A one-dimensional cluster A₅B with contact forces

The real line holds five bosons A of mass 3 and one particle B of mass 2. H = Σpᵢ²/2mᵢ + Σgᵢⱼδ(xᵢ − xⱼ) over 15 pairs (ħ = 1), where g(AA) = −1 and g(AB) = −2. Is A₅B stable, and where is the bottom E of its spectrum?

Decimal bounds, including those on the margin of stability, are rounded outwards (lower ones down, upper ones up). Percentages come from the printed bounds.

A pair of reduced mass μ has the cusp exp(−κ|x|), with κ = −μg: κ(AA) = 1 × 3/2 = 3/2 and κ(AB) = 2 × 6/5 = 12/5. So A₂ is bound at −½ × 3/2 × 1 = −3/4 and AB is bound at −½ × 12/5 × 2 = −12/5.

Hall–Post: the internal kinetic energy is the sum of the pairs' relative ones with weights (mᵢ + mⱼ)/17, and each weight divides that pair's energy. That gives E ≥ −10 × (3/4)/(6/17) − 5 × (12/5)/(5/17) = −1241/20 = −62.0500.

Barta: E is at least the least Hψ/ψ of any positive ψ. The product ψ of the 15 cusps cancels every δ, and decays in each gap at the rate a = Σκ of the pairs spanning it. With vᵢ = −∂ᵢ ln ψ/mᵢ, the three orderings up to reflection have
ordering | a | v | Hψ/ψ = −Σ½mv² | probability
AAAAAB | 42/5, 69/5, 81/5, 78/5, 12 | −14/5, −9/5, −4/5, 1/5, 6/5, 6 | −294/25 − 243/50 − 24/25 − 3/50 − 54/25 − 36 = −279/5 | 23/93
AAAABA | 42/5, 69/5, 81/5, 78/5, 42/5 | −14/5, −9/5, −4/5, 1/5, 18/5, 14/5 | −294/25 − 243/50 − 24/25 − 3/50 − 324/25 − 294/25 = −1059/25 | 230/651
AAABAA | 42/5, 69/5, 81/5, 69/5, 42/5 | −14/5, −9/5, −4/5, 6/5, 9/5, 14/5 | −294/25 − 243/50 − 24/25 − 36/25 − 243/50 − 294/25 = −891/25 | 260/651
The least value, in AAAAAB, proves E ≥ −279/5 = −55.8000. The probabilities go as 1/Πa, and averaging gives E ≤ −43.

The v need not be a gradient. Squaring ∂ᵢ + mᵢvᵢ proves E ≥ −max Σ½mv² whenever the separation speeds of two neighbours, before and after their exchange, add up to at least −2g: 2 for AA and 4 for AB. The optimum rounds to this, with v reversed and negated in mirror images.
ordering | v | Σ½mv²
AAAAAB | −2.67, −1.67, −0.67, 0.33, 1.33, 5.04 | 43.76835
AAAABA | −2.83, −1.83, −0.83, 0.17, 3.02, 3.31 | 43.66795
AAABAA | −2.99, −1.99, −0.99, 1.01, 2.16, 3.16 | 43.81735
In AAABAA, for instance, AA has 2 × 1 = 2, AB has 2 + 2 = 4 with AABAAA and BA has 1.15 + 2.85 = 4 with AAAABA. Hence E ≥ −43.81735.

For an upper bound, let the rate in a gap depend freely on the two groups that it separates: a = 8.9 for A–A₄B, 10.5 for B–A₅, 14.4 for A₂–A₃B, 15.2 for AB–A₄ and 16.5 for A₃–A₂B.
ordering | probability, rounded to sum to 1 | v | Σ½mv² | contacts Σga
AAAAAB | 0.2920 | −89/30, −11/6, −0.7, 13/30, 47/30, 5.25 | 50.50 | −8.9 − 14.4 − 16.5 − 15.2 − 21 = −76
AAAABA | 0.3444 | −89/30, −11/6, −0.7, 13/30, 3.15, 89/30 | 42.38 | −8.9 − 14.4 − 16.5 − 30.4 − 17.8 = −88
AAABAA | 0.3636 | −89/30, −11/6, −0.7, 1.05, 11/6, 89/30 | 38.32 | −8.9 − 14.4 − 33 − 28.8 − 8.9 = −94
The unrounded entries give E ≤ −43.3992, and sums of 3, 8 and 24 such functions, which lack in–out correlation between identical particles, give −43.4124, −43.4358 and −43.4440 (0.79 s).

Against E ≤ −43.4440, relative gaps are 43% for Hall–Post, 28% for Barta and 0.71% for the unrounded v, whose bound is −43.7512 (9 ms). Uncertified, the optimum's multipliers (and the trial state) give probability 0.336 (0.360) to AAABAA, 0.334 (0.344) to AAAABA and 0.330 (0.296) to AAAAAB, while ⟨δ⟩ is 4.08 (4.14) for AA and 4.67 (4.55) for AB.

The same bound on the fragments gives thresholds of at least −27.1879 for A + A₄B, at least −16.0209 for A₂ + A₃B, −15 for B + A₅, at least −10.2546 for A₃ + A₂B and −99/10 for AB + A₄. So A₅B is stable, by at least 16.2561, or about 37% of |E|.